U²⁵⁺ with a weaker or stronger exclusion principle

The uranium ion U²⁵⁺ has 67 electrons and a fixed nucleus, with H = Σᵢ(−½∇ᵢ² − 92/rᵢ) + W (continuum, nonrelativistic, atomic units), where W sums 1/rᵢⱼ over 2211 pairs. Suppose that the electrons were fermions with g spin states: g = 2 is the real case, and g = 67 has the same lowest energy as bosons. Bound the lowest energy E(g) for g = 1, 2, 4, 5, 8 and 67.

Bounds on energies and on their ratios are rounded outwards (lower ones down, upper ones up). Gaps and percentages come from the printed numbers.

Without W, shell n holds gn² particles at −4232/n²:

g | shell populations | Σ 1/(2n²) | E(g) ≥
1 | 1, 4, 9, 16, 25, 12 | 8/3 | −22571
2 | 2, 8, 18, 32, 7 | 207/50 | −35041
4 | 4, 16, 36, 11 | 203/32 | −53694
5 | 5, 20, 42 | 22/3 | −62070
8 | 8, 32, 27 | 19/2 | −80408
67 | 67 | 67/2 | −283544

Smearing the 67 electrons to Gaussians of width s lowers their repulsion, and their difference from a screening charge (charges q shaped like exp(−r²/a²)) has a positive Coulomb energy. Dropping that square gives Onsager's inequality W ≥ Σᵢu(rᵢ) − D, with u(r) = maxₛ[Σq erf(r/√(a² + s²))/r − 1/(√(2π)s)] and D = ΣΣqq′/√(π(a² + a′²)). That leaves independent electrons, whose lowest levels we add up. This holds for every g, with g(2l + 1) places in each level of −½∇² − 92/r + u.

For g = 1, (q, a) = (3, 0.032), (11.2, 0.11), (25.6, 0.3), (27.1, 0.69) gives D ≤ 5157.38 and, per electron, the lower bounds 1s −3916.01, 2s −787.37, 2p³ −777.53, 3s −254.72, 3p³ −248.76, 3d⁵ −237.08, 4s −97.94, 4p³ −94.50, 4d⁵ −87.79, 4f⁷ −78.11, 5s −43.02, 5p³ −41.13, 5d⁵ −37.47, 5f⁷ −32.26, 5g⁹ −25.74, 6s −22.43, 6p³ −21.46, 6d⁵ −19.60, 6f³ −17.04, so E(1) ≥ −11636.70 − 5157.38 ≥ −16795. Hartree–Fock for 1s 2s 2p³ 3s 3p³ 3d⁵ 4s 4p³ 4d⁵ 4f⁷ 5s 5p³ 5d⁵ 5f⁷ 5g⁹ 6s 6p³ 6d⁵ 6f³ gives E(1) ≤ −16610.

For g = 2, (q, a) = (3.2, 0.021), (12.4, 0.074), (27.6, 0.21), (23.5, 0.44) gives D ≤ 8190.71 (the unrounded sum of self-energies near 195, 829, 1447, 501 and cross terms near 582, 472, 193, 1734, 737, 1501) and, per electron, the lower bounds 1s² −3745.91, 2s² −674.76, 2p⁶ −655.52, 3s² −189.50, 3p⁶ −179.71, 3d¹⁰ −160.94, 4s² −65.72, 4p⁶ −61.08, 4d¹⁰ −52.30, 4f¹⁴ −40.12, 5s² −30.31, 5p⁵ −28.31, so E(2) ≥ −17625.89 − 8190.71 ≥ −25817. Hartree–Fock for [Kr] 4d¹⁰ 4f¹⁴ 5s² 5p⁵ gives E(2) ≤ −25422.

For g = 4, (q, a) = (3, 0.013), (12.1, 0.045), (34.6, 0.14), (17.1, 0.35) gives D ≤ 12836.79 and, per electron, the lower bounds 1s⁴ −3500.48, 2s⁴ −539.78, 2p¹² −505.65, 3s⁴ −130.68, 3p¹² −116.90, 3d²⁰ −91.33, 4s⁴ −48.00, 4p⁷ −43.14, so E(4) ≥ −26474.94 − 12836.79 ≥ −39312. Hartree–Fock for 1s⁴ 2s⁴ 2p¹² 3s⁴ 3p¹² 3d²⁰ 4s⁴ 4p⁷ gives E(4) ≤ −38570.

For g = 5, (q, a) = (3.6, 0.012), (15.3, 0.046), (22.2, 0.13), (25.9, 0.21) gives D ≤ 15232.28 and, per electron, the lower bounds 1s⁵ −3395.88, 2s⁵ −487.63, 2p¹⁵ −447.70, 3s⁵ −109.28, 3p¹⁵ −94.79, 3d²² −68.51, so E(5) ≥ −29608.52 − 15232.28 ≥ −44841. Hartree–Fock for 1s⁵ 2s⁵ 2p¹⁵ 3s⁵ 3p¹⁵ 3d²² gives E(5) ≤ −43935.

For g = 8, (q, a) = (3, 0.0093), (5.3, 0.02), (26.8, 0.057), (31.2, 0.19) gives D ≤ 19343.04 and, per electron, the lower bounds 1s⁸ −3172.23, 2s⁸ −411.16, 2p²⁴ −357.11, 3s⁸ −97.90, 3p¹⁹ −82.67, so E(8) ≥ −39591.69 − 19343.04 ≥ −58935. Hartree–Fock for 1s⁸ 2s⁸ 2p²⁴ 3s⁸ 3p¹⁹ gives E(8) ≤ −57648.

For g = 67, (q, a) = (3, 0.0054), (18.5, 0.011), (31.7, 0.02), (13.7, 0.036) gives D ≤ 95254.50 (the unrounded sum of self-energies near 665, 12413, 20045, 2080 and cross terms near 5111, 5180, 1274, 28991, 7597, 11899) and, per electron, the lower bounds 1s⁶⁷ −1257.84, so E(67) ≥ −84275.28 − 95254.50 ≥ −179530. Hartree–Fock for 1s⁶⁷ gives E(67) ≤ −172771. By hand, 67 copies of exp(−ζr) with ζ = 92 − 5 × 66/16 = 71.375 give −67ζ²/2 ≤ −170662.

Each gap, split by evaluating the steps in the determinant, against its exchange and self-interaction energy X (uncertified):

g | gap | gap/upper bound's size | smearing loss | dropped square | the rest | X | gap/X
1 | 185 | 1.1% | 68 | 115 | 2 | 322 | 0.57
2 | 395 | 1.6% | 172 | 220 | 3 | 408 | 0.97
4 | 742 | 1.9% | 331 | 405 | 6 | 515 | 1.4
5 | 906 | 2.1% | 402 | 499 | 5 | 562 | 1.6
8 | 1287 | 2.2% | 564 | 713 | 10 | 641 | 2.0
67 | 6759 | 3.9% | 2619 | 4088 | 52 | 1427 | 4.7

Thomas–Fermi theory would make E proportional to g^(2/3), which ratios of the bounds can test.

g | (g/2)^(2/3) | E(g)/E(2), certified | that scaling is
1 | 0.630 | 0.643 to 0.661 | too small
4 | 1.587 | 1.493 to 1.547 | too large
5 | 1.842 | 1.701 to 1.764 | too large
8 | 2.520 | 2.232 to 2.319 | too large
67 | 10.392 | 6.692 to 7.062 | too large

So the exclusion principle costs U²⁵⁺ between 146954 and 154108 hartree.